Which solvable potential comes closest to the Deutsch potential in five dimensions?

In the continuum in five dimensions, H = −½∇² + V(r) in atomic units, with V(r) = −(1 − e^(−0.02r))/r. With n radial nodes, bound the levels (n = 0, ℓ = 0), (n = 1, ℓ = 0), (n = 0, ℓ = 2) and (n = 1, ℓ = 1) by pointwise comparison with solvable potentials. Errors, in brackets, are relative to the binding energy.

Bounds are rounded outwards (lower ones down, upper ones up). Errors and the gap come from the printed numbers.

Let U be V plus the centrifugal term. If U − W ≥ c everywhere, min–max puts each level above c plus W's level, and U − W ≤ c puts it below. Each c is proved in interval arithmetic, for rounded parameters. Only some of the forms tried are listed. On each side the last is the best, leaving aside any that barely improves on a simpler one. Errors are measured from the middle of the node count's interval.

For n = 0, ℓ = 0, U = −(1 − e^(−0.02r))/r + 1/r², and a validated node count gives −0.0122088 < E < −0.0122087.
- The Coulomb form, W = ½[s(s − 1)/r² − b/r], has the level ½[−b²/(2n + 2s)²]. With s = 2 and b = 0.26: W = 1/r² − 0.13/r and U − W ≥ −0.010712, tightest at r ≈ 31. Adding ½[−(0.26/4)²] ≈ −0.002113 gives E ≥ −0.01283 (5.1%).
- The Pöschl–Teller form, W = ½[α²s(s − 1)/sinh²(αr) − α²b(b + 1) sech²(αr)], has the level ½[−α²(b − s − 2n)²] if b > s + 2n. With α = 0.02, s = 1.85 and b = 5.74: W = 0.0003145/sinh²(0.02r) − 0.00773752 sech²(0.02r) and U − W ≥ −0.0092276, tightest at r ≈ 20 and 46. Adding ½[−(0.02·3.89)²] ≈ −0.00302642 gives E ≥ −0.012255 (0.38%).
- From below, the search found no gain from moving s away from 2 in the Coulomb form.
- The oscillator form, W = ½[s(s − 1)/r² + b²r²], has the level ½[b(4n + 2s + 1)]. With s = 2 and b = 0.00183: W = 1/r² + 0.00000167445r² and U − W ≤ −0.016424, tightest at r ≈ 37. Adding ½[0.00183·5] ≈ 0.004575 gives E ≤ −0.01184 (3.0%).
- Pöschl–Teller, with α = 0.011, s = 2 and b = 16.4: W = 0.000121/sinh²(0.011r) − 0.01726428 sech²(0.011r) and U − W ≤ 0.000601, tightest at r ≈ 37. Adding ½[−(0.011·14.4)²] ≈ −0.012545 gives E ≤ −0.01194 (2.2%).
- The trigonometric Rosen–Morse form, W = ½[s(s − 1)α²/sin²(αr) − bα cot(αr)], has the level ½[−b²/(2n + 2s)² + α²(n + s)²] inside a wall at π/α. With α = 0.026, s = 2.63 and b = 0.317: W = 0.0014489722/sin²(0.026r) − 0.004121 cot(0.026r) and U − W ≤ −0.0126545, tightest at r ≈ 21 and 47. Adding ½[0.06838² − (0.317/5.26)²] ≈ 0.0005219 gives E ≤ −0.012132 (0.63%).
The gap is 1.0%. This is how far the two best curves lie from U:
r | 14 | 23 | 35 | 49 | 66
probability inside r | 2% | 15% | 51% | 84% | 98%
Pöschl–Teller, below | 0.000139 | 0.000007 | 0.000025 | 0.000005 | 0.000173
trigonometric Rosen–Morse, above | 0.000303 | 0.000008 | 0.000033 | 0.000002 | 0.000303

For n = 1, ℓ = 0, U = −(1 − e^(−0.02r))/r + 1/r², and a validated node count gives −0.0096104 < E < −0.0096103.
- Coulomb, with s = 2 and b = 0.419: W = 1/r² − 0.2095/r and U − W ≥ −0.008544, tightest at r ≈ 43. Adding ½[−(0.419/6)²] ≈ −0.002438 gives E ≥ −0.01099 (14%).
- Pöschl–Teller, with α = 0.016, s = 1.81 and b = 7.98: W = 0.0001876608/sinh²(0.016r) − 0.0091725312 sech²(0.016r) and U − W ≥ −0.0074692, tightest at r ≈ 19 and 72. Adding ½[−(0.016·4.17)²] ≈ −0.0022258 gives E ≥ −0.009695 (0.88%).
- Oscillator, with s = 2 and b = 0.00126: W = 1/r² + 0.0000007938r² and U − W ≤ −0.014504, tightest at r ≈ 59. Adding ½[0.00126·9] ≈ 0.005670 gives E ≤ −0.00883 (8.1%).
- Pöschl–Teller, with α = 0.0088, s = 2 and b = 19.3: W = 0.00007744/sinh²(0.0088r) − 0.0151701088 sech²(0.0088r) and U − W ≤ 0.000005, tightest at r ≈ 57 and ∞. Adding ½[−(0.0088·15.3)²] ≈ −0.009064 gives E ≤ −0.00905 (5.8%).
- Trigonometric Rosen–Morse, with α = 0.019, s = 2.89 and b = 0.445: W = 0.00098590905/sin²(0.019r) − 0.0042275 cot(0.019r) and U − W ≤ −0.010563, tightest at r ≈ 20 and 72. Adding ½[0.07391² − (0.445/7.78)²] ≈ 0.001096 gives E ≤ −0.00946 (1.6%).

For n = 0, ℓ = 2, U = −(1 − e^(−0.02r))/r + 6/r², and a validated node count gives −0.0091335 < E < −0.0091334.
- Coulomb, with s = 4 and b = 0.594: W = 6/r² − 0.297/r and U − W ≥ −0.00673, tightest at r ≈ 55. Adding ½[−(0.594/8)²] ≈ −0.002757 gives E ≥ −0.00949 (3.9%).
- Pöschl–Teller, with α = 0.013, s = 3.63 and b = 9.5: W = 0.00080671305/sinh²(0.013r) − 0.008428875 sech²(0.013r) and U − W ≥ −0.0062399, tightest at r ≈ 40 and 75. Adding ½[−(0.013·5.87)²] ≈ −0.0029116 gives E ≥ −0.009152 (0.20%).
- Oscillator, with s = 4 and b = 0.00126: W = 6/r² + 0.0000007938r² and U − W ≤ −0.014504, tightest at r ≈ 59. Adding ½[0.00126·9] ≈ 0.005670 gives E ≤ −0.00883 (3.3%).
- Kratzer, with s = 7.73 and b = 2.07: W = 26.01145/r² − 1.035/r and U − W ≤ 0.000075, tightest at r ≈ 54. Adding ½[−(2.07/15.46)²] ≈ −0.008964 gives E ≤ −0.00888 (2.8%).
- Trigonometric Rosen–Morse, with α = 0.013, s = 5.21 and b = 0.796: W = 0.00185343145/sin²(0.013r) − 0.005174 cot(0.013r) and U − W ≤ −0.0084871, tightest at r ≈ 41 and 73. Adding ½[0.06773² − (0.796/10.42)²] ≈ −0.0006242 gives E ≤ −0.009111 (0.25%).

For n = 1, ℓ = 1, U = −(1 − e^(−0.02r))/r + 3/r², and a validated node count gives −0.0084279 < E < −0.0084278.
- Coulomb, with s = 3 and b = 0.588: W = 3/r² − 0.294/r and U − W ≥ −0.006786, tightest at r ≈ 54. Adding ½[−(0.588/8)²] ≈ −0.002701 gives E ≥ −0.00949 (13%).
- Pöschl–Teller, with α = 0.013, s = 2.66 and b = 9.92: W = 0.0003731182/sinh²(0.013r) − 0.0091535808 sech²(0.013r) and U − W ≥ −0.0061476, tightest at r ≈ 30 and 88. Adding ½[−(0.013·5.26)²] ≈ −0.0023379 gives E ≥ −0.008486 (0.69%).
- Oscillator, with s = 3 and b = 0.00107: W = 3/r² + 0.00000057245r² and U − W ≤ −0.013565, tightest at r ≈ 72. Adding ½[0.00107·11] ≈ 0.005885 gives E ≤ −0.00768 (8.9%).
- Kratzer, with s = 7.28 and b = 2.06: W = 22.8592/r² − 1.03/r and U − W ≤ 0.000034, tightest at r ≈ 54 and 1300. Adding ½[−(2.06/16.56)²] ≈ −0.007737 gives E ≤ −0.00770 (8.6%).
- Trigonometric Rosen–Morse, with α = 0.014, s = 4.14 and b = 0.675: W = 0.0012739608/sin²(0.014r) − 0.004725 cot(0.014r) and U − W ≤ −0.0087849, tightest at r ≈ 29 and 86. Adding ½[0.07196² − (0.675/10.28)²] ≈ 0.0004334 gives E ≤ −0.008351 (0.91%).

By these comparisons, the step from (n = 1, ℓ = 0) up to (n = 0, ℓ = 2) is between 0.00030 and 0.00059, which proves their order.